Nucleation of superconductivity at a surface in a reversing magnetic field

The linearized Ginzburg–Landau operator H = −∂²/∂x² + (−i∂/∂y − A(x))² + V(x) acts in the continuum half-plane, with ∂ψ/∂x = 0 at x = 0. The field B = A′ is −0.5 for 0 < x < 1, 0 for 1 < x < 2.5 and 1 for x > 2.5, and A(0) = 0. V is 0.5 for 1 < x < 2.5, and otherwise 0. Enclose E, the bottom of the spectrum.

Bounds are rounded outwards (lower ones down, upper ones up), and the least values of G and the parabolas' minima are rounded down. Gaps come from the printed numbers.

Here A = −½x, −0.5 and x − 3 in turn. For ψ = e^(iky)f(x), the potential for f is (A − k)² + V, with lowest level E(k).

From above, take f = 16 − x² on 0 < x < 4, and 0 elsewhere.
x | ∫f² | ∫f′² | ∫Af² | ∫A²f²
0 to 1 | 3683/15 | 4/3 | −721/12 | 8303/420
1 to 2.5 | 39573/160 | 39/2 | −39573/320 | 39573/640
2.5 to 4 | 8523/160 | 129/2 | −3411/640 | 23913/4480
The best k is ⟨A⟩ ≈ −0.34621, with energy 0.15625 + 0.15919 − 0.11986 + 0.22644 (the last from V), so E ≤ 0.423.

At k = −0.3, for any continuous F, expanding ∫(f′ + Ff)² ≥ 0 bounds E(k) by the least of G = F′ − F² + (A + 0.3)² + V.
x | F | G | least
0 to 0.25 | 0.32x | 0.41 − 0.3x + 0.1476x² | 0.344
0.25 to 0.5 | −0.01 + 0.36x | 0.4499 − 0.2928x + 0.1204x² | 0.333
0.5 to 0.75 | −0.03 + 0.4x | 0.4891 − 0.276x + 0.09x² | 0.332
0.75 to 1 | −0.06 + 0.44x | 0.5264 − 0.2472x + 0.0564x² | 0.335
1 to 1.25 | 0.42 − 0.04x | 0.3236 + 0.0336x − 0.0016x² | 0.355
1.25 to 1.5 | 0.42 − 0.04x | 0.3236 + 0.0336x − 0.0016x² | 0.363
1.5 to 1.75 | 0.48 − 0.08x | 0.2296 + 0.0768x − 0.0064x² | 0.330
1.75 to 2 | 0.48 − 0.08x | 0.2296 + 0.0768x − 0.0064x² | 0.344
2 to 2.25 | 0.48 − 0.08x | 0.2296 + 0.0768x − 0.0064x² | 0.357
2.25 to 2.5 | 0.57 − 0.12x | 0.0951 + 0.1368x − 0.0144x² | 0.330
2.5 to 2.75 | −0.93 + 0.48x | 6.9051 − 4.5072x + 0.7696x² | 0.330
2.75 to 3 | −1.04 + 0.52x | 6.7284 − 4.3184x + 0.7296x² | 0.338
above 3 | −1.88 + 0.8x | 4.5556 − 2.392x + 0.36x² | 0.582
The boundary term has the right sign, as F(0) = 0 ≥ 0, so E(−0.3) ≥ 0.330, against an uncertified estimate of 0.372.

Outside −3 ≤ k ≤ 2.5, |A − k| ≥ 2.5 for 0 ≤ x ≤ 2.5. Any zero of A − k then has 2.5 magnetic lengths of uniform field on each side. Cut out with Neumann ends, that oscillator starts above 0.98|B|, and the potential is higher everywhere else, so E(k) ≥ 0.98. In between, E(k) − k² is a minimum of functions linear in k, so it's concave and lies above its chords. Fine step potentials bound E(k) at each node:
k | E(k) ≥ | parabola below E back to the last node (rounded) | its minimum
−3 | 7.306 | – | –
−0.6 | 0.450 | k² + 0.7433k + 0.5360 | 0.450 at −0.6
−0.3 | 0.371 | k² + 0.6367k + 0.4720 | 0.370 at −0.32
0 | 0.458 | k² + 0.5900k + 0.4580 | 0.370 at −0.30
0.3 | 0.688 | k² + 0.4667k + 0.4580 | 0.458 at 0
1.1 | 0.991 | k² − 1.0213k + 0.9044 | 0.643 at 0.51
2.5 | 0.999 | k² − 3.5943k + 3.7347 | 0.504 at 1.80
The weakest stretch, −0.6 to −0.3, gives E ≥ 0.370.

Finite elements at k = −0.309 give E ≤ 0.371664. Adding nodes where the bound is weakest, with each E(k) bounded to five places:
nodes | weakest k | lower | gap/max abs(B) | seconds
2 | 0.32 | −3.8 | 4.2 | 0.5
4 | −0.36 | 0.329 | 0.043 | 0.9
7 | −0.32 | 0.37138 | 2.8e-4 | 1
9 | −0.31 | 0.371648 | 1.6e-5 | 2
With 9 nodes, the parabolas stay above the unrounded upper bound outside [−0.36, −0.3], so any minimizing k lies there.

At k = −0.309, ⟨x⟩ ≈ 1.13, ⟨(A − k)²⟩ ≈ 0.0538 and E″ ≈ 1.9, and the regions hold 0.5353, 0.3703 and 0.0944 of the state (uncertified). The band dips at least 0.628 below the bulk Landau level 1.